Ground state of 18 particles with the Coulomb repulsion 1/r on a sphere under gravity

18 identical classical particles lie on the sphere ρ² + z² = 1, each with the energy U = (1 + z) (ρ is the distance from the z axis). Each of the 153 pairs adds v = 1/r, with r the straight-line distance. Enclose the lowest energy E₀ over all configurations.

Bounds are rounded outwards (lower ones down, upper ones up). Gaps come from the printed bounds.

The tangent in r² at r = 1.46 gives v ≥ 1.0273 − 0.16067r² (rounded outwards). All points lie in a ball of squared radius 1, so Σ_pairs r² ≤ 324, while U ≥ 0, and E₀ ≥ 105.1.

The best of 600 numerical descents (point group C4v), with its particles grouped by place on the meridian, and with distances and energies from the unrounded positions:
particles | ρ | z | azimuths φ (°) | nearest r | ΣU | Σv within
1 | 0 | 1 | – | 0.897 | 2.000 | 0
4 | 0.801 | 0.598 | 0 90 180 270 | 0.876 | 6.392 | 4.777
4 | 0.996 | 0.087 | 45 135 225 315 | 0.845 | 4.348 | 3.843
4 | 0.951 | −0.31 | 0 90 180 270 | 0.793 | 2.762 | 4.026
4 | 0.685 | −0.729 | 45 135 225 315 | 0.736 | 1.084 | 5.592
1 | 0 | −1 | – | 0.736 | 0 | 0
Pairs between rows add 102.553. The total, verified and rounded up, gives E₀ ≤ 137.38.

Let K(x, x′) = Σ_m K_m(s, s′) cos m(φ − φ′), s being the place on the meridian. If each K_m is a positive semidefinite form in a few functions of s, then Σ_ij K, with i = j included, is a sum of squares. Subtracting it and sharing the one-body terms among the pairs gives E₀ ≥ 153 min [v − 2K(x, x′) + W(x) + W(x′)] with W = [U − K(x, x)]/17. With functions adapted to the trial configuration above, a semidefinite program picks K at sampled positions, and the minimum is then bounded rigorously on small cells that cover all positions. Its dual, the relaxed optimum, is a pair distribution that no configuration need have. The table gives its (uncertified) particle count and mean z in zones cut midway between the rows above. Gaps are relative to 18a|v′(a)| = 22.0, with a = 0.819 the median nearest distance.
functions for m = 0, 1, … | relaxed optimum | lower bound | gap | seconds
5 2 1 | 0.58 at 0.96, 4.6 at 0.62, 2.04 at 0.06, 6.5 at −0.39, 3.73 at −0.72, 0.55 at −0.98 | 129.86 | 34% | 5.1
6 3 3 2 | 0.84 at 0.93, 3.14 at 0.66, 4.24 at 0.13, 5.34 at −0.29, 3.74 at −0.81, 0.7 at −0.96 | 134.59 | 13% | 6.3
8 5 4 3 3 2 1 | 0.75 at 0.96, 3.86 at 0.61, 3.84 at 0.17, 4.63 at −0.31, 4.28 at −0.76, 0.64 at −0.99 | 137.03 | 1.6% | 8.1
11 8 7 6 5 4 4 2 1 | 0.66 at 0.94, 4 at 0.63, 4.34 at 0.14, 4.14 at −0.33, 4.07 at −0.74, 0.79 at −0.97 | 137.24 | 0.64% | 9.1
13 12 10 9 8 7 6 6 5 4 3 1 1 | 0.77 at 0.94, 4.06 at 0.62, 4.05 at 0.12, 4.2 at −0.33, 4.12 at −0.73, 0.8 at −0.96 | 137.26 | 0.55% | 15

A harmonic costs nothing on a thin ring where its own sum vanishes. On the trial's first row of 4, the unrounded angles give Σ_ij cos m(φ − φ′) = 0, 0, 0, 16, 0, 0, 0, 16, 0, 0, 0, 16 for m = 1 to 12. Of the best kernel's gap of 0.12 (with shares from unrounded values), 34% is the trial's Σ_ij K, led by m = 0 (21%) and m = 4 (10%). Passing from sampled positions to whole cells loses 17%, and the rest is pairs above the minimum.

The number n of particles with z > cos(5π/32) ≈ 0.882 is 1 in the trial and 0.88 in the best kernel's relaxed optimum. Adding up the table's zones by their means would give 0.77, but the cut runs through a zone. Once n is fixed, pairs with two, one or no particles there can have separate minima. For n = 1 a new kernel gives 17 × 0.8972 + 136 × 0.89714 ≥ 137.26. One more kernel is made for n = 0 and one for n = 2 to 18 together (51 s in all), and each n takes the best bound from any kernel, the earlier ones included:
n | E, at least
0 to 2 | 137.26
3 | 137.30
4 | 137.33
5 | 137.36
6 to 18 | 137.39
Bounds above 137.38 rule out all but n = 0 to 5 for a ground state. In all, 137.26 ≤ E₀ ≤ 137.38, a gap of 0.55% against the tangent's 147%.